Josephson array at offset charge 1/2 on the honeycomb lattice: moment bootstrap

On the infinite honeycomb lattice, each site has a phase θ and an integer charge n = −i∂/∂θ. A site has 3 neighbours. With ν = n − 1/2 and θ_ij = θ_i − θ_j,
H = ½ Σ ν_i² − (1/3) Σ_⟨ij⟩ cos θ_ij.
Bound the ground-state energy per site, e.

Bounds and proved ranges are rounded outwards (lower ends down, upper ends up). Gaps come from the rounded bounds.

A first lower bound is an uncertainty relation. Let C + iS = (1/3) Σ_j exp i(θ − θ_j) around a site, so that C² + S² ≤ 1. For A = ν − i(0.6)S, A†A ≥ 0 reads ν² ≥ 0.6C − 0.36S². A site's energy is at least ½ν² − ½C ≥ 0.18C² − 0.2C − 0.18, so e ≥ −53/225. Using instead ν² ≥ 1/4 and C ≤ 1 gives −3/8.

Trial states give the upper bounds −0.0653 from a mean-field product with ⟨n⟩ = 0.50 and |⟨exp iθ⟩| = 0.70; −0.0740 from a product of clusters of 4 sites.

The bootstrap works with the moments of a large periodic lattice's ground state, which stays a ground state when averaged over the space group, complex conjugation, the global phase and (θ, ν) → (−θ, −ν). Let 1 be a neighbour of site 0, with a prime for another such neighbour, and average over the choices. Products are Weyl-ordered. Then
e = ½⟨ν²⟩ − ½⟨cos(θ₀ − θ₁)⟩.
Minimizing this under constraints that the ground state obeys gives a lower bound. For any operators O, the matrix ⟨O†O′⟩ is positive (positivity), and ⟨[H, O]⟩ = 0 (stationarity). As no O can lower the energy, the matrix G(O, O′) = ½⟨O†[H, O′] + O′†[H, O]⟩ is positive too (stability). For example,
⟨[H, ν₀ exp i(θ₀ − θ₁)]⟩ = −1/6 − (1/3)⟨cos(θ₁ − θ₁′)⟩ − ⟨ν₀ν₁ cos(θ₀ − θ₁)⟩ + ⟨ν₀² cos(θ₀ − θ₁)⟩ + (1/6)⟨cos(2θ₀ − 2θ₁)⟩ + (1/3)⟨cos(2θ₀ − θ₁ − θ₁′)⟩ = 0
G(ν, ν) = ½⟨cos(θ₀ − θ₁)⟩
G(exp(iθ), exp(iθ)) = 1/2
G(ν exp(iθ), ν exp(iθ)) = 1/8 + (3/2)⟨ν²⟩ + ½⟨cos(θ₀ − θ₁)⟩
G(exp(iθ), ν exp(iθ)) = 1/4 + ⟨ν²⟩

The first rung is positivity for the operators 1, ν₀, and ν_j and exp ±iθ_0j for the 3 neighbours j of site 0. Later rungs add stationarity and stability, which grow with the moments in use, and these groups of operators (not counting any that the first rung has):
phases (19 operators): exp iθ within three steps
far (51 operators): ν and exp iθ_ij on bonds with an end within two steps
two-step (18 operators): exp iθ_ik for two-step paths ijk that contain site 0
doubles (36 operators): exp 2iθ_ij on bonds with an end within one step, and exp ±i(θ_ji + θ_jk) for paths ijk that contain site 0
kicks (56 operators): exp iθ_i times 1, ν_i, ν_j or exp iθ_ij on the same bonds
currents (36 operators): ν_i exp ±iθ_ij there
integers: ⟨O†N(N − 1)O′⟩ is positive for phase factors O, as N = n₀ or n₀ + n_j is a whole number
Each dual certificate is checked in interval arithmetic. Its residual is controlled by a priori bounds from ⟨ν²⟩ ≤ 1.3, which holds because e is at most the energy of n = 0.

Each row keeps the earlier constraints. Where there was a choice, the first column shows the gap that each candidate would leave, and the best was taken. Gaps to −0.0740 are relative to the best trial state's gain over the state n = 0, which is 1/8 + 0.0740 = 0.1990.
gap if added | added | moments | largest matrix | e ≥ | gap | seconds (other candidates excluded)
– | first rung | 7 | 11 | −0.1950 | 61% | 0.01
phases 61%, far 53%, two-step 50%, doubles 41%, kicks 31%, currents 33%, integers 59%, stationarity 61%, stability 61% | kicks | 76 | 56 | −0.1350 | 31% | 0.06
phases 30%, far 30%, two-step 31%, doubles 31%, currents 30%, integers 27%, stationarity 30%, stability 30% | integers | 125 | 56 | −0.1283 | 27% | 0.08
phases 27%, far 27%, two-step 27%, doubles 27%, currents 20%, stationarity 24%, stability 24% | currents | 160 | 56 | −0.1135 | 20% | 0.1
phases 19%, far 20%, two-step 19%, doubles 19%, stationarity 19%, stability 19% | two-step | 270 | 65 | −0.1113 | 19% | 0.2
phases 18%, far 18%, doubles 18%, stationarity 18%, stability 19% | doubles | 333 | 101 | −0.1089 | 18% | 0.4
phases 17%, far 17%, stationarity 17%, stability 17% | far | 589 | 152 | −0.1072 | 17% | 0.8
phases 16%, stationarity 16%, stability 16% | stability | 1242 | 152 | −0.1051 | 16% | 7
phases 16%, stationarity 15% | stationarity | 1242 | 152 | −0.1040 | 15% | 7
– | phases | 1292 | 152 | −0.1040 | 15% | 7
The last rung has 80 stationarity equations. Its gap is 20% without integers, 19% without currents, 17% without doubles, 16% without far, 16% without two-step, 16% without stability, 16% without stationarity and still 15% without kicks or without phases.

Some optimal moments of the first and last rungs follow. They are uncertified, and quantities at an optimum use their unrounded values. Extremizing a moment on the last rung, with the energy held below the best trial state's, proves a range for it. A dash marks a first-rung moment that isn't in e, or a range that wasn't calculated.
moment | first rung | last rung | proved range
⟨ν²⟩ | 0.19 | 0.34 | 0.29 to 0.46
⟨cos(θ₀ − θ₁)⟩ | 0.58 | 0.55 | 0.44 to 0.60
⟨ν₀ν₁⟩ | – | −0.07 | −0.14 to 0.03
⟨cos(2θ₀ − 2θ₁)⟩ | – | 0.084 | –
At the last optimum, G(exp(iθ), ν exp(iθ))² ≤ G(exp(iθ), exp(iθ)) G(ν exp(iθ), ν exp(iθ)) reads 0.593² ≤ 0.500 × 0.915. In all, −0.1040 ≤ e ≤ −0.0740.

With kicks, integers, currents, two-step and doubles added, at other Josephson couplings:
factor | e ≥ | trial state's e | ⟨ν²⟩
1/4 | 0.077 | 0.088 | 0.249 to 0.304
1/2 | 0.021 | 0.041 | 0.24 to 0.38
2 | −0.420 | −0.354 | 0.29 to 0.86
4 | −1.143 | −1.079 | 0.48 to 1.20